Moment hierarchy for a compass–Heisenberg-type model on a partly bond-decorated square-kagome lattice, K = (−1, −1), J = 1

Spins 1/2 with Pauli matrices σ = (X, Y, Z) sit on the infinite square-kagome lattice with an extra site on each bond of one kind. Its 2D cell has ten sites (A1, A2, B1 to B4, C1 to C4), and B4(0,−1) is B4 shifted by (0,−1) cells. Each cell's 16 bonds form two symmetry classes:
class 1, K₁ = −1: x-bonds A1–B2, A1–B4(0,−1), A2–B2(−1,0), A2–B4; y-bonds A1–B1, A1–B3(0,−1), A2–B1, A2–B3(−1,0) (original bonds, making a connected net)
class 2, K₂ = −1: x-bonds B1–C2, B1–C3, B3–C1, B3–C4; y-bonds B2–C1, B2–C2, B4–C3, B4–C4 (making octagons)
H = Σ K σᵞᵢσᵞⱼ + J Σ σᵢ·σⱼ counts each bond once, with J = 1. Here γ is the bond's own axis. Bound the ground-state energy per site, e.

Bounds and proved ranges are rounded outwards (lower ends down, upper ends up), and a tiny safety margin can shift even round values. Gaps and percentages come from the printed numbers.

Let k₁, k₂ be the means of ⟨σᵞσᵞ⟩ over each class and c₁, c₂ those of ⟨σ·σ⟩ over each class. Then e = −0.8 k₁ − 0.8 k₂ + 0.8 c₁ + 0.8 c₂. A symmetry that permutes the bonds' axes permutes X, Y and Z with them, by a rotation that includes time reversal if the permutation is odd. One bond is diagonal in Bell states, with levels −2, 2, 0, 0. Term by term, e ≥ −(8/5) × 2 = −3.2000.

Any state bounds e from above. These repeat a unit along the given cell vectors, perhaps with commuting or disjoint gates on top, so that interval arithmetic can evaluate them on the infinite lattice.
optimized unit | repeated by | e ≤
ten unentangled spins | (1,0) (0,1) | −1.6 + 10⁻⁶
ten spins with 16 commuting gates exp(−iθSᶻSᶻ), one a bond, in local axes | (1,0) (0,1) | −1.7559
one 10-site cluster | (1,0) (0,1) | −1.7337
one 11-site and one 9-site cluster joined by three 4-site gates | (1,0) (0,2) | −1.7667

The matrix ⟨P†Q⟩ over any list of operators is positive semidefinite in every state. A ground state averaged over symmetries keeps its energy, so entries can be equated under translations and 8 point operations, and many vanish or coincide by spin symmetries and time reversal. Optimizing over the remaining entries, or moments, is a semidefinite program, whose dual certificate is verified in interval arithmetic. Lists are centred on A1, B1 and C1, with 1 included, and reach is the sum of an operator's sites' distances from the centre, in bonds. For example, with A1, B2, B1, B4(0,−1) as sites 0 to 3, the matrix's real part includes
P \ Q | X₀ | X₁ | X₂ | iZ₀Y₂ | iZ₀Y₃
X₀ | 1 | k₁ | ⟨X₀X₂⟩ | k₁ | ⟨X₀X₂⟩
X₁ | k₁ | 1 | ⟨X₁X₂⟩ | 0 | 0
X₂ | ⟨X₀X₂⟩ | ⟨X₁X₂⟩ | 1 | −⟨Z₀Z₂⟩ | 0
iZ₀Y₂ | k₁ | 0 | −⟨Z₀Z₂⟩ | 1 | ⟨Y₂Y₃⟩
iZ₀Y₃ | ⟨X₀X₂⟩ | 0 | 0 | ⟨Y₂Y₃⟩ | 1

rung | operators added (how many at each centre) | moments | e ≥ | relative gap to −1.7667 | uncertified k₁, k₂, c₁, c₂ | seconds
1 | X, Y, Z to reach 1 (15+15+9); H's own bond strings to reach 1 (12+12+6) | 24 | −1.8840 | 6.6% | −0.26, −0.26, −1.44, −1.44 | <0.1
2 | X, Y, Z to reach 2 (45+33+24); H's own bond strings to reach 3 (48+36+24) | 380 | −1.8840 | 6.6% | −0.26, −0.26, −1.44, −1.44 | 0.2
3 | other Pauli strings on bonds to reach 1 (24+24+12) | 380 | −1.8232 | 3.2% | −0.22, −0.28, −1.31, −1.47 | 0.2
4 | products of spins two steps apart to reach 2 (144+108+54) | 1370 | −1.8023 | 2.0% | −0.20, −0.28, −1.28, −1.46 | 1
5 | three-spin products to reach 2 (162+162+27) | 1370 | −1.7887 | 1.2% | −0.19, −0.27, −1.26, −1.44 | 1
6 | other Pauli strings on bonds to reach 3 (96+72+48); three-spin products to reach 4 (540+432+216) | 4078 | −1.7783 | 0.66% | −0.18, −0.25, −1.24, −1.42 | 16
Three-spin products live on connected triples.

Starting from rung 5's −1.7887, each group of operators is either dropped or extended by one shell, and the extensions' gains were used to choose rung 6:
operators | e ≥ if dropped | next reach (how many) | moments | e ≥ if extended
X, Y, Z | −1.7887 | 3 (81+75+48) | 2467 | −1.7861
H's own bond strings | −1.7923 | 5 (96+84+54) | 2840 | −1.7831
other Pauli strings on bonds | −1.7887 | 3 (96+72+48) | 2242 | −1.7848
products of spins two steps apart | −1.8037 | not run | – | –
three-spin products | −1.8023 | 3 (486+378+189) | 2242 | −1.7792
Dropping products of spins two steps apart costs most, 0.015 or 68% of that rung's gap. Of the extensions that were run, that of three-spin products gains most, 0.0095 or 43% of that rung's gap. Adding other Pauli strings on bonds gained 0.0608 at first, but none of that is lost by dropping them now.

Rung 6 raises the −3.2000 found by hand to −1.7783, with a separate certificate that isn't printed. So −1.7783 ≤ e ≤ −1.7667, which is 0.1667 to 0.1783 below the unentangled state's −1.6. Diagonalizing 10 sites with periods (1,0) (0,1) gives an uncertified −1.7751. Minimizing and maximizing a mean under rung 5 and e ≤ −1.7667 bounds it too.
symmetry-averaged mean | rung 6, uncertified | best trial state | proved range
k₁ | −0.179 | −0.163 | −0.294 to −0.096
k₂ | −0.255 | −0.238 | −0.377 to −0.158
c₁ | −1.236 | −1.212 | not run
c₂ | −1.420 | −1.397 | −1.583 to −1.264

At other values of J, rung 5 and a state with commuting gates, its repeating unit and angles chosen afresh for each row, give these bounds, beside the rung's uncertified means:
J | e ≥ | e ≤ | relative gap | k₁ | k₂ | c₁ | c₂
0.25 | −0.8622 | −0.8347 | 3.3% | 0.58 | 0.61 | 0.21 | 0.26
0.5 | −0.8001 | −0.7999 | 0.025% | 0.33 | 0.33 | −0.33 | −0.33
0.75 | −1.2639 | −1.2538 | 0.81% | −0.13 | −0.18 | −1.20 | −1.33
1.25 | −2.3378 | −2.2735 | 2.8% | −0.24 | −0.32 | −1.29 | −1.50
1.5 | −2.8994 | −2.7975 | 3.6% | −0.27 | −0.35 | −1.30 | −1.52
2 | −4.0410 | −3.8542 | 4.8% | −0.31 | −0.39 | −1.32 | −1.55